18 particles with the Coulomb repulsion 1/r in a periodic 3D cell

18 identical classical particles lie in a periodic cell of volume 18, which is a 1 : 1 : √2 box. They and their images interact by v(r) = 1/r, in a uniform neutralizing background. Enclose e₀, the least value of the energy per particle e.

Bounds, including those on the frustration, are rounded outwards (lower ones down, upper ones up). Gaps come from the printed bounds.

The edges are 2.335, 2.335, 3.302, and the wave exp(2πik·x) with indices (n₁ n₂ n₃) has k² = q/10.903, where q = 2n₁² + 2n₂² + n₃². Take Ewald's split v = s + w with s = erfc(√π r)/r, and let a hat denote the Fourier transform. Then e = b + ½ Σ s(r) + ½ Σ m ŵ(k). The first sum is over a particle's partners and images, averaged over particles, and the second over k ≠ 0, with m = |Σ exp(2πik·x)|²/324. The constant is b = [−ŝ(0) − w(0)]/2 = −1.5. Both sums are nonnegative, and a particle's own images give 4.15×10⁻⁹, so e₀ ≥ −1.5000.

A Bravais lattice fits if its reciprocal basis has integer indices with determinant ±18. The best found are:
basis | q | first three r (partners) | ½ Σ s | ½ Σ m ŵ | e, at most
(2 −1 −1) (1 1 −3) (1 1 3) | 11, 13, 13 | 0.996 (2), 1.093 (2), 1.101 (2) | 0.03023 | 0.03355 | −1.43622
(1 0 3) (1 −2 −1) (1 2 −2) | 11, 11, 14 | 1.005 (2), 1.077 (4), 1.167 (4) | 0.03118 | 0.03574 | −1.43308
(2 −1 0) (1 1 3) (1 1 −3) | 10, 13, 13 | 1.03 (4), 1.101 (4), 1.291 (4) | 0.03174 | 0.03695 | −1.4313
(1 −2 0) (1 0 3) (2 2 0) | 10, 11, 16 | 0.944 (2), 1.101 (2), 1.138 (2) | 0.03495 | 0.03988 | −1.4251
The best of 304 numerical descents is lower by 0.00092. A particle's nearest partners average 2 at 1.03, 1.33 at 1.08, 3.33 at 1.09–1.10, 0.67 at 1.12, 1.33 at 1.15 and 1.33 at 1.19, and its verified energy gives e₀ ≤ −1.43714.

Following Delsarte and Yudin, move a function g(x) = Σ g_k cos(2πk·x)/18 from the first sum to the second. Both stay nonnegative if g lies below s summed over images and g_k ≥ −ŵ(k), and the bound rises by [g₀ − g(0)]/2. Linear programs find g, and Taylor bounds on boxes prove the inequality. Gaps are relative to the 0.0629 between b and the upper bound. Unused waves have g_k = 0, so their ½ Σ m ŵ is dropped, which is listed for the best trial on the same scale. The relaxed (dual) optimum can give an unused wave an impossible m ≤ −0.002, and the first with k² < 5.5 is named.
q up to | waves | lower bound | gap | dropped | violated | seconds
3 | 14 | −1.4975 | 96% | 53% | m(0 0 2) = −0.75 | 0.2
6 | 36 | −1.4800 | 68% | 53% | m(1 1 2) = −0.32 | 0.2
13 | 106 | −1.4655 | 45% | 13% | m(2 1 3) = −0.10 | 0.5
26 | 286 | −1.44356 | 10% | under 0.1% | m(1 0 5) = −0.063 | 0.7
38 | 512 | −1.44268 | 8.8% | under 0.1% | m(3 3 2) = −0.12 | 1.6
53 | 822 | −1.44246 | 8.5% | under 0.1% | m(3 0 6) = −0.016 | 1.6
So −1.44246 ≤ e₀ ≤ −1.43714.

Some waves of the best certificate, with m averaged over those related by symmetry (uncertified; 0 means zero within the solvers' tolerance):
indices | number | q | k | ŵ | ŵ + g_k | m, relaxed | m, trial
(0 0 1) | 2 | 1 | 0.303 | 2.60 | 2.62 | 0 | 0
(1 0 0) | 4 | 2 | 0.428 | 0.975 | 0.977 | 0 | 0
(1 0 1) | 8 | 3 | 0.525 | 0.487 | 0.479 | 0 | 0
(1 0 2) | 8 | 6 | 0.742 | 0.103 | 0.0843 | 0 | 0
(1 1 2) | 8 | 8 | 0.857 | 0.0433 | 0.0252 | 0 | 0.0056
(2 0 0) | 4 | 8 | 0.857 | 0.0433 | 0.0212 | 0 | 0
(0 0 3) | 2 | 9 | 0.909 | 0.0288 | 0.0144 | 0 | 0
(2 0 1) | 8 | 9 | 0.909 | 0.0288 | 0.0100 | 0 | 0
(2 1 0) | 8 | 10 | 0.958 | 0.0195 | 0.0019 | 0 | 0.010
(1 0 3) | 8 | 11 | 1.004 | 0.0133 | 0.0028 | 0 | 0
(2 1 1) | 16 | 11 | 1.004 | 0.0133 | 0 | 0.043 | 0.11
(2 0 2) | 8 | 12 | 1.049 | 0.00911 | 0 | 0.27 | 0
(1 1 3) | 8 | 13 | 1.092 | 0.00630 | 0 | 0.031 | 0.49
(2 1 2) | 16 | 14 | 1.133 | 0.00439 | 0 | 0.30 | 0.13
(0 0 4) | 2 | 16 | 1.211 | 0.00216 | 0 | 0.75 | 0.00072
(2 2 0) | 4 | 16 | 1.211 | 0.00216 | 0 | 0.28 | 0.46
(2 0 3) | 8 | 17 | 1.249 | 0.00152 | 0 | 0.10 | 0
(2 2 1) | 8 | 17 | 1.249 | 0.00152 | 0 | 0.075 | 0.021
(1 0 4) | 8 | 18 | 1.285 | 0.00108 | 0 | 0.062 | 0
(3 0 0) | 4 | 18 | 1.285 | 0.00108 | 0 | 0.12 | 0.11
Over all waves, and from unrounded values, the trial's ½ Σ (ŵ + g_k) m is 41% of the gap, with 11% from (1 1 2), and its pairs' s − g is the rest.

The infinite bcc crystal has e = −1.44423. This cell provably frustrates it, by between 0.0017 and 0.0071 per particle.